Lower bounds from smaller clusters, for a biexciton with hole masses 10 and 5 and electron masses 1.5 and 1 in a plane

Four point charges move in a continuous plane, with H = Σ pᵢ²/2mᵢ + Σᵢ<ⱼ qᵢqⱼ/rᵢⱼ and ħ = 1. Particles 1 to 4 have charges +1, +1, −1, −1 and masses 10, 5, 1.5, 1. E is the bottom of the spectrum, at zero total momentum. Labels such as 13 name groups of particles. Bound E by splitting H.

Bounds are rounded outwards (lower ones down, upper ones up), with each ν in the sums over pairs rounded down. Gaps, and percentages of them, come from the printed numbers.

If H is split into pieces, E is at least the sum of their ground energies. An attraction −g/r with kinetic energy νk²/2, where the momentum k is conjugate to the separation, has the ground energy −2g²/ν. An isolated pair has ν = 1/mᵢ + 1/mⱼ:
attracting pairs | g | ν | energy alone
13 | 1 | 23/30 | −60/23
14 | 1 | 1.1 | −20/11
23 | 1 | 13/15 | −30/13
24 | 1 | 1.2 | −5/3

Drop the repulsions (12, 34) and divide each particle's kinetic energy equally among its attractions. Rounded down, the pairs get ν₁₃ = 0.3833; ν₁₄ = 0.55; ν₂₃ = 13/30; ν₂₄ = 0.6, so E ≥ −2[1/0.3833 + 1/0.55 + 1/(13/30) + 1/0.6] ≥ −16.803. Better, particle 1 gives all to 13; 2 gives all to 23; 3 gives 0.57 to 13 and 0.43 to 23; 4 gives 0.5 to 14 and 0.5 to 24. Then ν₁₃ = 0.48; ν₁₄ = ν₂₄ = 0.5; ν₂₃ = 0.4866, and E ≥ −2[1/0.48 + 2 × 1/0.5 + 1/0.4866] ≥ −16.277.

At zero total momentum p₁ can be eliminated, and any combination Σcₙpₙ with cⱼ − cᵢ = 1 (and c₁ = 0) is conjugate to the separation of i and j. A semidefinite program picks
k₁₃ = 0.365p₂ + p₃ + 0.199p₄, ν₁₃ = 0.562
k₁₄ = 0.242p₂ + 0.128p₃ + p₄, ν₁₄ = 0.701
k₂₃ = −0.446p₂ + 0.554p₃ − 0.155p₄, ν₂₃ = 0.601
k₂₄ = −0.297p₂ − 0.099p₃ + 0.703p₄, ν₂₄ = 0.728
To three decimals, Σνk² is 0.3p₂² + 0.765p₃² + 1.097p₄² + 0.2p₂·p₃ + 0.2p₂·p₄ + 0.199p₃·p₄, and twice the kinetic energy is 0.3p₂² + 0.767p₃² + 1.1p₄² + 0.2p₂·p₃ + 0.2p₂·p₄ + 0.2p₃·p₄. Unrounded, the latter minus the former is positive semidefinite. So E ≥ −2[1/0.562 + 1/0.701 + 1/0.601 + 1/0.728] ≥ −12.487.

A triple can also keep part of a repulsion. Each takes a positive part of the kinetic form, which fixes its three ν (rounded here, with their shares of the isolated values; the rest of each is spent in triples that lack that pair). Its energy is at least inf (hφ)/φ for its Hamiltonian h and any φ > 0 (Barta). Here log φ is a polynomial of 255 terms in compactified distances, and Bernstein expansions verify the infimum. With optimized shares:
134: potential −0.39/r₁₃ − 0.5/r₁₄ + 0.54/r₃₄, with ν₁₃ = 0.2398 (31%), ν₁₄ = 0.3792 (34%), ν₃₄ = 0.2226 (13%). Its pair 14 alone would have −1.319, and the triple is above −1.3409.
234: potential −0.33/r₂₃ − 0.45/r₂₄ + 0.46/r₃₄, with ν₂₃ = 0.2299 (27%), ν₂₄ = 0.3806 (32%), ν₃₄ = 0.1221 (7.3%). Its pair 24 alone would have −1.064, and the triple is above −1.0844.
123: potential −0.61/r₁₃ − 0.67/r₂₃ + 0.64/r₁₂, with ν₁₃ = 0.4933 (64%), ν₂₃ = 0.5736 (66%), ν₁₂ = 0.0455 (15%). Its pair 23 alone would have −1.565, and the triple is above −1.9853, by a smaller φ of 107 terms.
124: potential −0.5/r₁₄ − 0.55/r₂₄ + 0.36/r₁₂, with ν₁₄ = 0.6109 (56%), ν₂₄ = 0.6711 (56%), ν₁₂ = 0.0279 (9.3%). Its pair 24 alone would have −0.9015, and the triple is above −1.4569, by a smaller φ of 71 terms.
So E ≥ −1.3409 − 1.0844 − 1.9853 − 1.4569 ≥ −5.868.

From above, 200 correlated Gaussians give E ≤ −4.772, in ball arithmetic. Relative to that energy:
pieces | E ≥ | gap | seconds
pairs, equal shares | −16.803 | 252% | –
pairs, tuned shares | −16.277 | 241% | –
pairs, mixed momenta | −12.487 | 162% | 0.04
triples | −5.868 | 23% | 320
Thus −5.868 ≤ E ≤ −4.772, from the row for triples. Triples close 86% of the gap that pairs leave.

The rest is uncertified. The triples' own trial energies add up to −5.699, so up to about 15% of their gap comes from bounding them, and the rest from the splitting. With the repulsions dropped, the best triples would give about −11.7. In the Gaussian state the repulsion is 2.02 (12) and 1.89 (34), or 51% of the pairs' gap of 7.715. Each triple's mean in that state exceeds its bound. The last column is the loss, relative to |E|, of the best splitting without that triple and its copies.
triple | mean | excess, over all copies | loss without it
134 | −0.9939 | 0.3470 | 11%
234 | −0.7512 | 0.3332 | 10%
123 | −1.8066 | 0.1787 | 29%
124 | −1.2209 | 0.2360 | 11%

The relaxations' optimal ⟨1/r⟩, beside the Gaussian state's:
pairs | coupling | pairs' optimum | triples' optimum | Gaussians
12 | +1 | dropped | 1.9 | 2.02
13 | −1 | 7.12 | 4.2 | 4.17
14 | −1 | 5.71 | 3.3 | 2.91
23 | −1 | 6.66 | 3.8 | 3.49
24 | −1 | 5.49 | 3.2 | 2.89
34 | +1 | dropped | 1.2 | 1.89